Power iteration with two-sided bounds for Rydberg atoms with blockade on a ring of eight sites

The bonds ⟨ij⟩ are 1–2, 1–8, 2–3, 3–4, 4–5, 5–6, 6–7, 7–8. Each atom is 0 or 1 (excited, at energy δ), and bonded atoms are never both excited. Each allowed flip has amplitude −g. Enclose the lowest eigenvalue E₀ for
  (a) g = 1; δ = 0
  (b) g = 1; δ = −1
  (c) g = 1; δ = 1

Bounds are rounded outwards (lower ones down, upper ones up). Percentages come from the rounded numbers as printed.

(a) No off-diagonal element is positive, so by Perron–Frobenius some ground state is nonnegative and has every symmetry. Up to the site permutations (1 2 3 4 5 6 7 8) and (1 3)(4 8)(5 7), the amplitudes (with their weights) are ψ₁ on 00000000 (1), ψ₂ on 10000000 (8), ψ₃ on 10100000 (8), ψ₄ on 10010000 (8), ψ₅ on 10001000 (4), ψ₆ on 10101000 (8), ψ₇ on 10100100 (8), ψ₈ on 10101010 (2). The weight w counts the configurations that share an amplitude. H is symmetric for the squared norm Σ wψ², and ⟨H⟩ = Σ wψ(Hψ)/Σ wψ². On the amplitudes, H acts as
  (Hψ)₁ = −8ψ₂
  (Hψ)₂ = −ψ₁ − 2ψ₃ − 2ψ₄ − ψ₅
  (Hψ)₃ = −2ψ₂ − 2ψ₆ − ψ₇
  (Hψ)₄ = −2ψ₂ − 2ψ₇
  (Hψ)₅ = −2ψ₂ − 2ψ₆
  (Hψ)₆ = −2ψ₃ − ψ₅ − ψ₈
  (Hψ)₇ = −ψ₃ − 2ψ₄
  (Hψ)₈ = −4ψ₆

For any positive ψ, E₀ lies between the least and the greatest ratio Hψ/ψ (Collatz–Wielandt), taken entry by entry. A well-chosen constant minus H amplifies the ground state, at least for the first few steps. Apply −H repeatedly, removing common factors. Each row gives valid bounds, rounded outwards, with the first entry that sets each, and the best are kept:
ψ | Hψ | least ratio | greatest ratio
(1, 1, 1, 1, 1, 1, 1, 1) | (−8, −6, −5, −4, −4, −4, −3, −4) | −8.0000 (ψ₁) | −3.0000 (ψ₇)
(8, 6, 5, 4, 4, 4, 3, 4) | (−48, −30, −23, −18, −20, −18, −13, −16) | −6.0000 (ψ₁) | −4.0000 (ψ₈)
(48, 30, 23, 18, 20, 18, 13, 16) | (−240, −150, −109, −86, −96, −82, −59, −72) | −5.0000 (ψ₁) | −4.5000 (ψ₈)
(240, 150, 109, 86, 96, 82, 59, 72) | (−1200, −726, −523, −418, −464, −386, −281, −328) | −5.0000 (ψ₁) | −4.5555 (ψ₈)
The last ψ has ⟨H⟩ = −2514096/520688 ≤ −4.8284.

Hence −5 ≤ E₀ ≤ −4.8284, a gap of 3.6% of the trial energy's depth below the best unsymmetrized configuration (at 0). Numerically (uncertified) E₀ ≈ −4.8310, so the lower bound has 98% of the slack.

(b) Now
  (Hψ)₁ = −8ψ₂
  (Hψ)₂ = −ψ₁ − ψ₂ − 2ψ₃ − 2ψ₄ − ψ₅
  (Hψ)₃ = −2ψ₂ − 2ψ₃ − 2ψ₆ − ψ₇
  (Hψ)₄ = −2ψ₂ − 2ψ₄ − 2ψ₇
  (Hψ)₅ = −2ψ₂ − 2ψ₅ − 2ψ₆
  (Hψ)₆ = −2ψ₃ − ψ₅ − 3ψ₆ − ψ₈
  (Hψ)₇ = −ψ₃ − 2ψ₄ − 3ψ₇
  (Hψ)₈ = −4ψ₆ − 4ψ₈

Apply −2 − H repeatedly:
ψ | Hψ | least ratio | greatest ratio
(1, 1, 1, 1, 1, 1, 1, 1) | (−8, −7, −7, −6, −6, −7, −6, −8) | −8.0000 (ψ₁) | −6.0000 (ψ₄)
(6, 5, 5, 4, 4, 5, 4, 6) | (−40, −33, −34, −26, −28, −35, −25, −44) | −7.3334 (ψ₈) | −6.2500 (ψ₇)
(28, 23, 24, 18, 20, 25, 17, 32) | (−184, −155, −161, −116, −136, −175, −111, −228) | −7.1250 (ψ₈) | −6.4444 (ψ₄)
(128, 109, 113, 80, 96, 125, 77, 164) | (−872, −719, −771, −532, −660, −861, −504, −1156) | −7.0488 (ψ₈) | −6.5454 (ψ₇)
(616, 501, 545, 372, 468, 611, 350, 828) | (−4008, −3419, −3664, −2446, −3160, −4219, −2339, −5756) | −6.9517 (ψ₈) | −6.5064 (ψ₁)
The last ψ has ⟨H⟩ = −82045744/12084568 ≤ −6.7892.

Hence −6.9517 ≤ E₀ ≤ −6.7892, a gap of 5.8% of the trial energy's depth below the best unsymmetrized configuration (at −4). Numerically E₀ ≈ −6.7973, so the lower bound has 95% of the slack.

(c) Now
  (Hψ)₁ = −8ψ₂
  (Hψ)₂ = −ψ₁ + ψ₂ − 2ψ₃ − 2ψ₄ − ψ₅
  (Hψ)₃ = −2ψ₂ + 2ψ₃ − 2ψ₆ − ψ₇
  (Hψ)₄ = −2ψ₂ + 2ψ₄ − 2ψ₇
  (Hψ)₅ = −2ψ₂ + 2ψ₅ − 2ψ₆
  (Hψ)₆ = −2ψ₃ − ψ₅ + 3ψ₆ − ψ₈
  (Hψ)₇ = −ψ₃ − 2ψ₄ + 3ψ₇
  (Hψ)₈ = −4ψ₆ + 4ψ₈

Apply 2 − H repeatedly:
ψ | Hψ | least ratio | greatest ratio
(1, 1, 1, 1, 1, 1, 1, 1) | (−8, −5, −3, −2, −2, −1, 0, 0) | −8.0000 (ψ₁) | 0.0000 (ψ₇)
(10, 7, 5, 4, 4, 3, 2, 2) | (−56, −25, −12, −10, −12, −7, −7, −4) | −5.6000 (ψ₁) | −2.0000 (ψ₈)
(76, 39, 22, 18, 20, 13, 11, 8) | (−312, −137, −71, −64, −64, −33, −25, −20) | −4.1053 (ψ₁) | −2.2727 (ψ₇)
(464, 215, 115, 100, 104, 59, 47, 36) | (−1720, −783, −365, −324, −340, −193, −174, −92) | −3.7069 (ψ₁) | −2.5555 (ψ₈)
The last ψ has ⟨H⟩ = −3044424/862272 ≤ −3.5307.

Hence −3.7069 ≤ E₀ ≤ −3.5307, a gap of 5.0% of the trial energy's depth below the best unsymmetrized configuration (at 0). Numerically E₀ ≈ −3.5417, so the lower bound has 94% of the slack.